Temple and Schur bounds for Fe₄Mn as a bow tie

Site 1 is Mn³⁺ (s = 2); sites 2, 3, 4, 5 are Fe³⁺ (s = 5/2). H = Σ J Sᵢ·Sⱼ over 6 bonds (model values, cm⁻¹):
J = 55 on 2–3
J = 50 on 4–5
J = 30 on 1–2, 1–4, 1–5
J = 26 on 1–3
Bound E(S), the lowest energy of total spin S, and find the ground state's spin.

Bounds are rounded outwards (lower ones down, upper ones up), and the squared elements w and the terms of Schur's sum are rounded up. Errors and differences come from the printed numbers.

With S(…) summing spins, H is H₀ = 55 S₂·S₃ + 50 S₄·S₅ + 30 S₁·S(2,3,4,5) plus V = −4 S₁·S₃. If S(2,3), S(4,5) and S(2,3,4,5) have spins a, b and c, H₀ has Kambe's levels ε = 27.5 a(a+1) + 25 b(b+1) − 15 c(c+1) + 15 S(S+1) − 1008.75. Also −4 S₁·S₃ ≥ −4×2×(5/2) = −20.

By Weyl, a sector's nth level is at least its nth ε − 20; ρ is this bound for n = 2. Its first Kambe state has ⟨H⟩ = η ≥ E, where each bond of V adds J × projection factors × the dot product of the groups it joins. V's squared elements w to other states follow from 6j symbols, and only nonzero ones are listed. Temple gives E ≥ η − Σw/(ρ − η) if η < ρ. The Schur complement gives E ≥ L if L < ρ and Σ w/(ε − 20 − L) ≤ η − L.

S = 0, 21 multiplets: (a, b, c) = (1, 1, 2) at ε = −993.75, (0, 2, 2) at −948.75, (2, 0, 2) at −933.75, (1, 2, 2) at −893.75, …
  η = −993.75 − 4×(1/4)×(−6) = −987.75, and ρ = −968.75.
  To (2, 1, 2) at −883.75: w = 4²×24/5 = 76.8
  Temple: E ≥ −987.75 − 76.8/19 ≥ −991.793.
  Schur: L = −988.655 works, as 76.8/84.905 ≤ 0.9046 ≤ 0.905.

S = 1, 60 multiplets: (a, b, c) = (1, 1, 2) at ε = −963.75, (0, 1, 1) at −958.75, (1, 0, 1) at −953.75, (1, 2, 3) at −953.75, …
  η = −963.75 − 4×(1/4)×(−5) = −958.75, and ρ = −978.75.
  To (0, 1, 1) at −958.75: w = 4²×35/8 = 70
  To (2, 1, 3) at −943.75: w = 4²×224/75 < 47.79
  To (1, 1, 1) at −903.75: w = 4²×3/16 = 3
  To (2, 1, 2) at −853.75: w = 4²×10/3 < 53.34
  To (2, 1, 1) at −793.75: w = 4²×2/25 = 1.28
  Temple fails, as η ≥ ρ.
  Schur: L = −982.198 works, as 70/3.448 + 47.79/18.448 + 3/58.448 + 53.34/108.448 + 1.28/168.448 ≤ 20.3017 + 2.5906 + 0.0514 + 0.4919 + 0.0076 = 23.4432 ≤ 23.448.

Diagonalization certifies −988.42063 ≤ E(0) ≤ −988.42062. Errors from that upper end, relative to η − E ≈ −987.75 + 988.42062 = 0.67062, with Schur and Ritz keeping the lowest Kambe states exactly:
  Weyl: ≥ −1013.75 (3777%)
  Temple: ≥ −991.793 (503%)
  1 to 3 states: ≥ −988.655 (35%), ≤ −987.75 (100%)
  5 states: ≥ −988.42076 (0.021%), ≤ −988.41974 (0.13%)
With the true second level, about −953.37, in place of ρ, Temple's formula would give −987.75 − 76.8/34.38 ≈ −989.984, an error of 233%.

For other spins Weyl gives E(2) ≥ −938.75 from (0, 0, 0), E(3) ≥ −833.75 from (1, 1, 2), E(4) ≥ −728.75 from (3, 3, 6), and no less for the rest. So S = 0 is lowest, by between −982.198 + 988.42062 = 6.22262 and −958.75 + 988.42063 = 29.67063 cm⁻¹.